A moment hierarchy for spins 3/2 on a deltoidal icositetrahedron

All 26 sites have spin s = 3/2. H = Σ J Sᵢ·Sⱼ over 48 bonds:
J = 1 on the path 1–2–…–19, the path 20–21–…–26, 1–18, 1–25, 2–17, 2–20, 3–8, 4–7, 4–17, 5–16, 6–11, 6–15, 7–10, 8–20, 9–21, 10–22, 12–15, 12–22, 13–23, 14–19, 14–26, 16–19, 18–26, 20–25, 21–24, 23–26
It has 4.5×10¹⁵ states and 48 site symmetries. Enclose its ground-state energy E₀.

Bounds are rounded outwards (lower ones down, upper ones up). Gaps and percentages come from the printed bounds.

Luttinger–Tisza. As a matrix, J + diag(μ) ⪰ 0 for μ = 3 on {1,3,5,9,11,13,19,24} and 4 on {2,4,6,7,8,10,12,14…18,20,21,22,23,25,26}. Then H + ½Σ μSᵢ² is a sum of squares, and E₀ ≥ −½Σ μ s(s+1) = −½(8×3×3.75 + 18×4×3.75) ≥ −180.00. With s² instead, unentangled states have ⟨H⟩ ≥ −108.00.

Or split H into solvable pieces and their symmetry images, and add up the minima. S(A) sums the spins on the sites A:
  S₂·S(1,3,17,20) ≥ −(3/2)×(6 + 1) = −10.5 [12 images]
So E₀ ≥ −12×10.5 = −126. Luttinger–Tisza's optimum would make S₂·S(1,3,17,20) ≈ −15.0, below its minimum.

Matrix-product states of spin 3 keeping 10, 30, 100 and 300 multiplets (140 s) certify E₀ ≤ −118.11, −120.44, −121.22 and −121.403. From below, minimize ⟨H⟩ over moments that obey ⟨O†O⟩ ≥ 0 for O in a growing span of operators, and two commutator conditions that any ground state meets. Quadratics are Sᵢ·Sⱼ, Sᵢ×Sⱼ and the symmetric traceless tensors SᵢᵃSⱼᵇ (also with i = j). Gaps are relative to the best trial energy, −121.403:
  the identity and the 26 spins, which is Luttinger–Tisza with the best μ (17 moments, <0.1 s): E₀ ≥ −180.00, gap 48%
  + quadratics on the 48 bonds (156 moments, 0.2 s): E₀ ≥ −123.68, gap 1.9%
  + quadratics on 132 pairs within distance 2 (640 moments, 0.9 s): E₀ ≥ −122.31, gap 0.75%
  + quadratics on all 325 pairs (1333 moments, 14 s): E₀ ≥ −121.78, gap 0.31%
  + ⟨[H, Sᵢ·Sⱼ×Sₖ]⟩ = 0 (1333 moments, 12 s): no gain at this precision
  + ⟨[O†, [H, O]]⟩ ≥ 0 (1333 moments, 32 s): E₀ ≥ −121.75, gap 0.29%
  + Sᵢ(Sⱼ·Sₖ) and Sᵢ·Sⱼ×Sₖ on connected sites (4429 moments, 92 s): E₀ ≥ −121.491, gap 0.072%
So −4.6728 ≤ E₀/26 ≤ −4.6693. Entanglement gains at least −108 + 121.403 = 13.403, and the enclosure's width, 0.088, is 0.66% of that.

The quadratics gain 58.22 in reaching −121.78. That bound falls to −126.41 (8% of the gain lost) without Sᵢ·Sⱼ, falls to −150.46 (49% of the gain lost) without Sᵢ×Sⱼ and barely changes without the tensors.

Uncertified mean ⟨Sᵢ·Sⱼ⟩ in the last relaxation (trial state in brackets), for 216 of the 325 pairs:
  distance 1: −2.57 (−2.57) on 24 pairs like 1–2, −2.49 (−2.49) on 24 pairs like 2–17
  distance 2: 2.07 (2.07) on 12 pairs like 1–3, 2.14 (2.14) on 24 pairs like 1–17, 2.09 (2.09) on 24 pairs like 2–4, 1.99 (1.99) on 12 pairs like 2–16, 2.04 (2.04) on 12 pairs like 7–15
  distance 3: −2.00 (−2.01) on 48 pairs like 1–4
  distance 4: 1.95 (1.96) on 12 pairs like 1–5
  distance 5: −1.91 (−1.92) on 24 pairs like 1–6
The pieces' gap of 3.8% arises as the trial state's unrounded correlations give S₂·S(1,3,17,20) ≈ −10.12 against −10.5.

With ⟨H⟩ at most the trial energy, quadratics and commutators certify that in any ground state ⟨Sᵢ·Sⱼ⟩, averaged over the 24 pairs like 2–17, is in [−2.51, −2.46], below the unentangled limit −2.25. Likewise 11 ≤ S(S+1) ≤ 14.7, so the total spin is 3. As no loop is frustrated, Lieb–Mattis agrees.